Shooting with a truncated series for a linear-plus-quadratic potential in five dimensions

(a) A particle in five dimensions has H = −∇² + V with V = r²/2 + r (ħ²/2m = 1). E₀ is its lowest energy. Enclose E₀ with a few terms of a Taylor series.
(b) As in (a), with V = 2r² + r.

Bounds are rounded outwards (lower ones down, upper ones up). Gaps and percentages come from the rounded numbers as printed.

(a) The ground state has no node, so work among radial states. Here ∇²ψ = ψ″ + 4ψ′/r, with weight r⁴.

Solve (H − E)Pφ = 0 by a series P = Σcₙrⁿ with c₀ = 1, and cut it off, leaving (H − E)Pφ = Rφ. If P > 0 and R ≥ 0, Barta's inequality gives E₀ ≥ E. If R ≤ 0 up to a first zero of P, then Pφ cut off there is a trial state, and E₀ ≤ E.

With E = 14/3 and φ = e^(−2r), n(n + 3)cₙ = (4n + 4)cₙ₋₁ − (26/3)cₙ₋₂ + cₙ₋₃ + (1/2)cₙ₋₄. So c₁ = 8/4 = 2 and c₂ = (24 − 26/3)/10 = 23/15. Stopping there,
  P = 23r²/15 + 2r + 1 > 0
  R = 23r⁴/30 + 38r³/15 − 971r²/90 + 41r/5 = (23/30)r²(r − 3/2)² + (29/6)r(r − 901/696)² + 50179r/501120 ≥ 0
so E₀ ≥ 14/3 > 4.66.

With E = 7 and φ = e^(−3r/2), n(n + 3)cₙ = (3n + 3)cₙ₋₁ − (37/4)cₙ₋₂ + cₙ₋₃ + (1/2)cₙ₋₄. So c₁ = 6/4 = 3/2, c₂ = (27/2 − 37/4)/10 = 17/40 and c₃ = (51/10 − 111/8 + 1)/18 = −311/720. Stopping there,
  P(3) = 1 + 9/2 + 153/40 − 933/80 < 0
  −R = 311r⁵/1440 + 79r⁴/360 − 14891r³/2880 + 4037r²/480 = r²(r − 5/2)²(311r/1440 + 1871/1440) + r²(1669/5760 − 137r/5760) ≥ 0 up to r = 3
so E₀ ≤ 7.

With E = 6 and φ = e^(−2r), n(n + 3)cₙ = (4n + 4)cₙ₋₁ − 10cₙ₋₂ + cₙ₋₃ + (1/2)cₙ₋₄. So c₁ = 8/4 = 2, c₂ = (24 − 10)/10 = 7/5, c₃ = (112/5 − 20 + 1)/18 = 17/90 and c₄ = (34/9 − 14 + 2 + 1/2)/28 = −139/504. Stopping there,
  P(4) = 1 + 8 + 112/5 + 544/45 − 4448/63 < 0
  −R = 139r⁶/1008 + 457r⁵/2520 − 919r⁴/252 + 1924r³/315 = r³(r − 5/2)²(139r/1008 + 209/240) + r³(13411/20160 − 89r/576) ≥ 0 up to r = 4
so E₀ ≤ 6.

So 4.66 ≤ E₀ ≤ 6.00, a gap of 26% of the zero-point energy. Numerically (uncertified) E₀ ≈ 5.223. On the same scale the lower bound misses it by 11%, and the upper bounds 7.00 and 6.00 by 34% and 15%.

(b) With E = 7 and φ = e^(−5r/2), n(n + 3)cₙ = (5n + 5)cₙ₋₁ − (53/4)cₙ₋₂ + cₙ₋₃ + 2cₙ₋₄. So c₁ = 10/4 = 5/2 and c₂ = (75/2 − 53/4)/10 = 97/40. Stopping there,
  P = 97r²/40 + 5r/2 + 1 > 0
  R = 97r⁴/20 + 297r³/40 − 4421r²/160 + 131r/8 = r(r − 1)²(97r/20 + 131/8) + 3r³/4 + 43r²/160 ≥ 0
so E₀ ≥ 7.

With E = 10 and φ = e^(−5r/2), n(n + 3)cₙ = (5n + 5)cₙ₋₁ − (65/4)cₙ₋₂ + cₙ₋₃ + 2cₙ₋₄. So c₁ = 10/4 = 5/2, c₂ = (75/2 − 65/4)/10 = 17/8, c₃ = (85/2 − 325/8 + 1)/18 = 23/144 and c₄ = (575/144 − 1105/32 + 5/2 + 2)/28 = −7499/8064. Stopping there,
  P(3) = 1 + 15/2 + 153/8 + 69/16 − 67491/896 < 0
  −R = 7499r⁶/4032 + 547r⁵/896 − 629675r⁴/32256 + 47111r³/2016 = r³(r − 2)²(7499r/4032 + 403/8064) + 8r³(r − 5/3)² + r³(53/56 − 3035r/32256) ≥ 0 up to r = 3
so E₀ ≤ 10.

So 7.00 ≤ E₀ ≤ 10.00, a gap of 36% of the zero-point energy. Numerically (uncertified) E₀ ≈ 8.309. On the same scale the lower bound misses it by 16%, and the upper by 20%.